The monomer–dimer gas on a two-dimensional net with coordination 3, 4 and 5

The infinite net has sites A to E in each cell (r₁,r₂). The bonds are A–A(0,1), A–B, A–D, A–D(0,−1), B–B(0,1), B–E, B–E(0,−1), C–C(0,1), C–D, C–E(−1,0), D–D(0,1) and their translates, where a bare letter means cell 0. Dimers cover bonds, no two sharing a site, with activity z = 2. Bound the pressure p = lim (ln Z)/N per site.

Bounds are rounded outwards (lower ones down, upper ones up). Gaps and percentages come from the printed numbers.

By Heilmann–Lieb the matching polynomial's roots are real, with squares x ≤ 4(5 − 1) = 16. So p is the mean of g(x) = ½ ln(1 + 2x), whose derivatives alternate in sign. By Godsil, ⟨xᵏ⟩ counts closed walks of length 2k on the tree of self-avoiding paths.

From A, the paths of 1, 2, … steps number 5, 20, 68, 210, 638, and the closed walks of 2, 4, … steps 5, 5² + 5×4 = 45, 5³ + 2×5×20 + 5×4² + 68 = 473, then 5319 and 62041.
From B, the paths of 1, 2, … steps number 5, 16, 50, 164, 528, and the closed walks of 2, 4, … steps 5, 5² + 3×4 + 2×2 = 41, 5³ + 2×5×16 + 3×4² + 2×2² + 50 = 391, then 4039 and 43907.
From C, the paths of 1, 2, … steps number 4, 12, 42, 144, 476, and the closed walks of 2, 4, … steps 4, 4² + 2×3 + 4 + 2 = 28, 4³ + 2×4×12 + 2×3² + 4² + 2² + 42 = 240, then 2308 and 23920.
From D, the paths of 1, 2, … steps number 5, 19, 64, 206, 644, and the closed walks of 2, 4, … steps 5, 5² + 4×4 + 3 = 44, 5³ + 2×5×19 + 4×4² + 3² + 64 = 452, then 4988 and 57348.
From E, the paths of 1, 2, … steps number 3, 11, 36, 120, 394, and the closed walks of 2, 4, … steps 3, 3² + 2×4 + 3 = 20, 3³ + 2×3×11 + 2×4² + 3² + 36 = 170, then 1628 and 16766.
With three rings of 3 bonds per cell, the mean first departs from that on the tree of all non-reversing paths at k = 3: 1744/5 − 6×3/5 = 1726/5.

For k = 0, 1, …, the moments mₖ = ⟨xᵏ⟩ begin 1, 22/5, 178/5, 1726/5, 18282/5, 203982/5, 2354338/5, 27820178/5. The means of (16 − x)xᵏ begin 58/5, 174/5, 1122/5, 9334/5, 17706, 909374/5.

A Gauss, Radau or Lobatto rule replaces the spectrum by a few weighted nodes with the same moments up to order K, fixing none, one or both ends of x's range as nodes. The others are the roots of a polynomial that is orthogonal under the weight which vanishes at those ends. The rule integrates a Hermite interpolant of g, whose remainder has one sign, so rules with a node at 0 give lower bounds and the others upper bounds.
K = 1: Lobatto gives (29/40) g(0) + (11/40) g(16), so p ≥ 0.480.
   Gauss gives g(22/5), so p ≤ 1.142.
K = 2: Radau gives (203/445) g(0) + (242/445) g(89/11), so p ≥ 0.773.
   Radau gives (58/65) g(3) + (7/65) g(16) ≈ 0.8682 + 0.1883, so p ≤ 1.057.
K = 3: Lobatto gives (145/374) g(0) + 0.5650 g(187/29) + (131/2770) g(16) ≈ 0 + 0.743 + 0.083, so p ≥ 0.826.
   Gauss, from the roots of 203x² − 2357x + 3144, gives 0.6646 g(1.537) + 0.3354 g(10.07) ≈ 0.467 + 0.512, so p ≤ 0.979.
K = 4: Radau, from the roots of 393x² − 5936x + 17195, gives 0.2947 g(0) + 0.4798 g(3.908) + 0.2255 g(11.20) ≈ 0 + 0.522 + 0.355, so p ≥ 0.877.
   Radau, from the roots of 2175x² − 21634x + 22827, gives 0.5968 g(1.200) + 0.3815 g(8.747) + 0.02170 g(16) ≈ 0.3652 + 0.5565 + 0.0379, so p ≤ 0.960.
K = 5: Lobatto, from the roots of 3261x² − 44031x + 108992, gives 0.26596 g(0) + 0.45485 g(3.265) + 0.26933 g(10.24) + 0.0098612 g(16) ≈ 0 + 0.459 + 0.413 + 0.017, so p ≥ 0.889.
   Gauss, from the roots of 25337x³ − 468027x² + 2099312x − 1321544, gives 0.47833 g(0.74975) + 0.357958 g(5.86919) + 0.16371 g(11.853) ≈ 0.21910 + 0.45543 + 0.26251, so p ≤ 0.938.
K = 6: Radau, from the roots of 165193x³ − 3597084x² + 21928480x − 32489131, gives 0.2165 g(0) + 0.3829 g(2.188) + 0.2738 g(7.339) + 0.1268 g(12.25) ≈ 0 + 0.322 + 0.377 + 0.205, so p ≥ 0.904.
   Radau, from the roots of 2029111x³ − 34462206x² + 138087358x − 74143573, gives 0.4426 g(0.6333) + 0.3545 g(5.153) + 0.1986 g(11.20) + 0.004332 g(16) ≈ 0.181 + 0.430 + 0.313 + 0.008, so p ≤ 0.932.

Gaps are relative to the last row's midpoint, p ≈ 0.917, and some odd K are skipped.
K | p ≥ | p ≤ | gap/p
6 | 0.904 | 0.932 | 3.1%
7 | 0.907 | 0.924 | 1.9%
8 | 0.9122 | 0.9222 | 1.1%
10 | 0.9150 | 0.9188 | 0.41%
12 | 0.9160 | 0.9176 | 0.17%
14 | 0.91646 | 0.91706 | 0.065%
These rules and 14 exact moments took 4 s. The Mayer series begins 22/5 − 178/5 + 6904/15 − 36564/5 ≈ −6884, with growing terms. At K = 8, knowing only x ≤ 32 gives p ≤ 0.9232, and having no ceiling p ≤ 0.9240, which multiply the gap by 1.1 and 1.2.

The covered share of the sites is ρ = ⟨zx/(1 + zx)⟩. Its derivatives in x alternate too, and the rules without the top node are Padé approximants. These are the first few.
ρ ≤ 22z/(5 + 22z) ≤ 0.8980
ρ ≥ 242z/(55 + 445z) ≥ 0.5121
ρ ≤ (4466z + 15720z²)/(1015 + 11785z + 15720z²) ≤ 0.8211
ρ ≥ (8646z + 60638z²)/(1965 + 29680z + 85975z²) ≥ 0.6412
ρ ≤ (557414z + 5786608z² + 6607720z³)/(126685 + 2340135z + 10496560z² + 6607720z³) ≤ 0.7740
K = 14 gives 0.7248 ≤ ρ ≤ 0.7284. The Bethe approximation, which ignores rings, gives p ≈ 0.9201, and that lies 0.33% of p above the upper bound.